The ground-state spin of Mn₉ as a sawtooth chain of 4 triangles

All 9 sites are Mn³⁺ (s = 2). H = Σ J Sᵢ·Sⱼ over 12 bonds (model values, cm⁻¹):
J = 10 on 1–2, 2–3, 3–4, 4–5, 5–6, 6–7, 7–8, 8–9
J = 6 on 1–3, 3–5, 5–7, 7–9
Without diagonalizing, which total spin from 0 to 18 has the least energy E(S)? M is the total Sᶻ.

Bounds are rounded outwards (lower ones down, upper ones up). Differences and the percentage come from the printed bounds.

Lieb–Mattis fails on the loop 1–2–3–1, with its 3 antiferromagnetic bonds. A best collinear state turns 2, 4, 6, 8 down and frustrates 1–3, 3–5, 5–7, 7–9, for an energy −416 + 2×96 = −224 and |M| = 2. A matrix-product state certifies E(0) ≤ −308.12. Any sector with a lower bound above that is out.

Split H − 24M into solvable pieces, whose minima add up to a lower bound. S(A) sums the spins on the sites A, and a ⊗ b → c gives the sizes of two spins and of their sum. M′ is a piece's own M:
  4 S₁·S₂ − 12M′ is least at 2 ⊗ 2 → 2: 4×(−3) − 12×2 = −36; likewise S₈·S₉
  3 S₂·S₃ is least at 2 ⊗ 2 → 0: 3×(−6) = −18; likewise S₇·S₈
  3 S₃·S₄ − 6M′ is least at 2 ⊗ 2 → 1: 3×(−5) − 6×1 = −21; likewise S₆·S₇
  S₃·S(2,4) is least at 2 ⊗ 4 → 2: −10; likewise S₇·S(6,8)
  4 S₅·S(4,6) − 12M′ is least at 2 ⊗ 4 → 2: 4×(−10) − 12×2 = −64
  3 S(1,2,3)² − 12M′ is least at spin 1: 3×2 − 12×1 = −6; likewise S(7,8,9)²
  3 S(3,4,5)² − 6M′ is least at spin 0: 3×0 − 6×0 = 0; likewise S(5,6,7)²
Bonds in several pieces get their full J: 6 + 4 = 10 on 1–2, 4–5; 6 + 3 + 1 = 10 on 2–3, 3–4 (and bonds equivalent by symmetry). The pieces' fields total 2×12 = 24 on 1, 2, 8, 9; 12 + 2×6 = 24 on 3…7. Subtract the squares' s(s+1) terms, 216. The sum is −2×36 − 2×18 − 2×21 − 2×10 − 64 − 2×6 − 216 = −462, so at M = S, E(S) ≥ −462 + 24S. That reaches −308.12 at S ≈ 6.41, and excludes S ≥ 7.

A moment bound minimizes ⟨H⟩ requiring only ⟨O†O⟩ ≥ 0 for spin polynomials O of a given degree (at degree 3, scalars and vectors on connected sites), and that S² acts as S(S+1) in the moments used. Optimality adds two facts about a sector's lowest state: ⟨[H, Sᵢ·Sⱼ×Sₖ]⟩ = 0, and ⟨[O, [H, O]]⟩ ≥ 0 for O = Σ c Sᵢ·Sⱼ. Certified bounds on E(S) (costs are for S = 0), with a dash where one wasn't run:
S | multiplets | degree 1 (20 moments, <0.1 s) ≥ | degree 2 (366, 0.3 s) ≥ | + optimality (366, 0.4 s) ≥ | + degree 3 (1202, 2 s) ≥ | trial ≤
0 | 4600 | −344.01 | −313.92 | −312.81 | −310.66 | −308.12
1 | 13,140 | −344.01 | −313.96 | −312.80 | −310.65 | −308.11
2 | 19,845 | −343.95 | −311.74 | −310.72 | −308.72 | −307.82
3 | 23,940 | −341.17 | −304.40 | – | – | –
4 | 25,200 | −334.17 | −292.48 | – | – | –
5 | 23,925 | −322.99 | −276.32 | – | – | –
6 | 20,796 | −307.83 | – | – | – | –
The spins not listed are already excluded.

Degree 1 removes S = 6; degree 2 removes S = 3, 4 and 5; optimality removes none; degree 3 removes none. E(0) is enclosed to 2.54 cm⁻¹ (0.82% of 308.12). The bounds don't decide among S = 0, 1 and 2. The trial energy for S = 1 is level with that for 0 to within rounding, and E(1) is enclosed to 2.54.

Uncertified, symmetrized ⟨Sᵢ·Sⱼ⟩ at S = 0 in the last relaxation (trial state in brackets), for one bond of each symmetry class: −4.61 (−4.56) on 1–2, 0.96 (1.99) on 1–3, −3.79 (−4.37) on 2–3, −4.44 (−4.52) on 3–4, 1.88 (2.29) on 3–5, −4.40 (−4.52) on 4–5.